Exactly solvable pieces for the spin-1/2 Heisenberg model on a bond-depleted simple cubic lattice, J = (1, 1, 1, 1)

Spins 1/2 sit on an infinite simple cubic lattice with 1/3 of its bonds removed. Its 3D cell has eight sites (A1, A2, B, C1 to C4, D), and A2(−1,0,0) is A2 shifted by (−1,0,0) cells. Each cell's 16 bonds form four symmetry classes:
class 1, J₁ = 1: A1–A2, A1–A2(−1,0,0) (making chains)
class 2, J₂ = 1: B–D, B–D(1,0,0) (making chains)
class 3, J₃ = 1: A1–C1, A1–C2, A1–C3(−1,0,−1), A1–C4(−1,−1,0), A2–C1(0,0,−1), A2–C2(0,−1,0), A2–C3, A2–C4 (making sheets)
class 4, J₄ = 1: B–C1, B–C2, B–C3(0,1,0), B–C4(0,0,1) (making four-arm stars)
H = Σ J Sᵢ·Sⱼ counts each bond once, with ħ = 1. Bound the ground-state energy per site, e.

Decimal bounds are rounded outwards (lower ones down, upper ones up). Gaps and percentages come from the printed numbers.

Let cₖ be the mean of ⟨S·S⟩ over class k. The classes have 1/4, 1/4, 1 and 1/2 bonds per site, so e = (1/4)c₁ + (1/4)c₂ + c₃ + (1/2)c₄. An operator inequality on a small piece, averaged over its symmetry copies, constrains c₁, c₂, c₃ and c₄ in any state. Minimizing e under such constraints gives a lower bound. A piece's sites are numbered as listed, and a sum of spins shares its letter with its quantum number.

Single bonds allow −3/4 ≤ c₁, c₂, c₃, c₄ ≤ 1/4, so e ≥ −3/2, with the optimum c = (−3/4, −3/4, −3/4, −3/4).

Stars.
(a) On the four-arm star {A1, C1, C2, C3(−1,0,−1), C4(−1,−1,0)}, K = S₂+S₃+S₄+S₅ and T = S₁+K give S₁·K = (1/2)T(T+1) − (1/2)K(K+1) − 3/8, with minimum −3/2 at (K, T) = (2, 3/2) (next −1 at (1, 1/2), then 0 at (0, 1/2)). Its four bonds of class 3 give 4c₃ ≥ −3/2, which the last optimum's −3 violates.
(b) On the six-arm star {A1, A2, C1, C2, A2(−1,0,0), C3(−1,0,−1), C4(−1,−1,0)}, K = S₂+…+S₇ and T = S₁+K give S₁·K = (1/2)T(T+1) − (1/2)K(K+1) − 3/8, with minimum −2 at (K, T) = (3, 5/2) (next −3/2 at (2, 3/2), then −1 at (1, 1/2)). Its bonds 1–2, 1–5 (class 1) and 1–3, 1–4, 1–6, 1–7 (class 3) give 2c₁ + 4c₃ ≥ −2, which the last optimum's −9/2 violates.
(c) The six-arm star {B, C1, C2, D, C3(0,1,0), C4(0,0,1), D(1,0,0)} has the levels of (b). Its bonds 1–4, 1–7 (class 2) and 1–2, 1–3, 1–5, 1–6 (class 4) give 2c₂ + 4c₄ ≥ −2, which the last optimum's −9/2 violates.
By (a), (b) and (c), e = (1/8)(4c₃) + (1/8)(2c₁ + 4c₃) + (1/8)(2c₂ + 4c₄) ≥ −3/16 − 1/4 − 1/4 = −11/16, now at c = (−1/4, −1/2, −3/8, −1/4).

Complete multipartite pieces.
(d) On the square {A1, B, C1, C2} (opposite corners first), K = S₁+S₂, L = S₃+S₄ and T = K+L give K·L = (1/2)T(T+1) − (1/2)L(L+1) − (1/2)K(K+1), with minimum −2 at (K, L, T) = (1, 1, 0) (next −1 at (1, 1, 1)). Its bonds 1–3, 1–4 (class 3) and 2–3, 2–4 (class 4) give 2c₃ + 2c₄ ≥ −2, which the last optimum's −5/4 satisfies.
They gain nothing, as c = (−1/4, −1/2, −3/8, −1/4) still satisfies the one inequality kept for these pieces.

Trial states give upper bounds.
Put A2, C1, C2 and D down and A1, B, C3 and C4 up, reversing with each step along the second or third axis. Then 2 of 2, 2 of 2, 8 of 8 and 4 of 4 bonds are antiparallel, so c = (−1/4, −1/4, −1/4, −1/4) and e ≤ −1/2 = −0.5.
On each antiparallel bond, with i up and j down, now apply exp(−2iθ SˣᵢSʸⱼ), and write s = sin θ, u = cos θ. These gates commute, and a partner of spin S shortens a site's mean spin by u^(2S). Summing 2S over a site's partners gives m = 6 (A1, A2, B), 3 (C1, C2, C3, C4) and 2 (D). With g = uᵐ⁻¹, a gated bond's ⟨S·S⟩ is multiplied by gᵢgⱼ + s(gᵢ + gⱼ):
  c₁ = −(1/4)u¹⁰ − (1/2)su⁵
  c₂ = −(1/4)u⁶ − (1/4)su − (1/4)su⁵
  c₃ = −(1/4)u⁷ − (1/4)su² − (1/4)su⁵
  c₄ = −(1/4)u⁷ − (1/4)su² − (1/4)su⁵
At s = 0.23, c ≈ (−0.2909, −0.3185, −0.3113, −0.3113) and e ≤ −0.6193.

Each row keeps the pieces above it, except in the last column. Gaps run from the exact fractions above to the −0.6193 of the gated state, relative to its magnitude.
pieces added | inequalities kept for these pieces (the strongest for each left side) | e ≥ | gap | e ≥ from these and single bonds
single bonds | 8 | −1.5000 | 142% | −1.5000
stars | 14 | −0.6875 | 11% | −0.6875
complete multipartite pieces | 1 | −0.6875 | 11% | −1.2500
The last column also rests on:
  for complete multipartite pieces, e = (1/4)c₁ + (1/4)c₂ + (1/2)c₃ + (1/4)(2c₃ + 2c₄) ≥ −3/16 − 3/16 − 3/8 − 1/2 = −5/4
Of the inequalities kept in all rows together, eleven aren't printed above, as no bound in the table needs them.

So −0.6875 ≤ e ≤ −0.6193. The gated state leaves slack 0.2548 in (a), 0.1730 in (b) and 0.1178 in (c). Multiplied by 1/8, 1/8 and 1/8, that is 46.7%, 31.7% and 21.6% of the gap of 0.0682. With e ≤ −0.6193, the inequalities above force −0.523 ≤ c₁ ≤ 0.023; −0.375 ≤ c₃ ≤ −0.238; −0.625 ≤ c₄ ≤ 0.012.

Varying J₂ alone also uses:
  4c₄ ≥ −3/2, from equal weights on the four-arm star {B, C1, C2, C3(0,1,0), C4(0,0,1)}
  2c₂ + 2c₄ ≥ −3/2, from equal weights on the four-arm star {B, C1, C2, D, D(1,0,0)}
The bound is then a broken line:
J₂ | optimal c | e ≥
0 to 1 | (−1/4, −1/4, −3/8, −3/8) | −5/8 − (1/16)J₂
1 to 2 | (−1/4, −1/2, −3/8, −1/4) | −9/16 − (1/8)J₂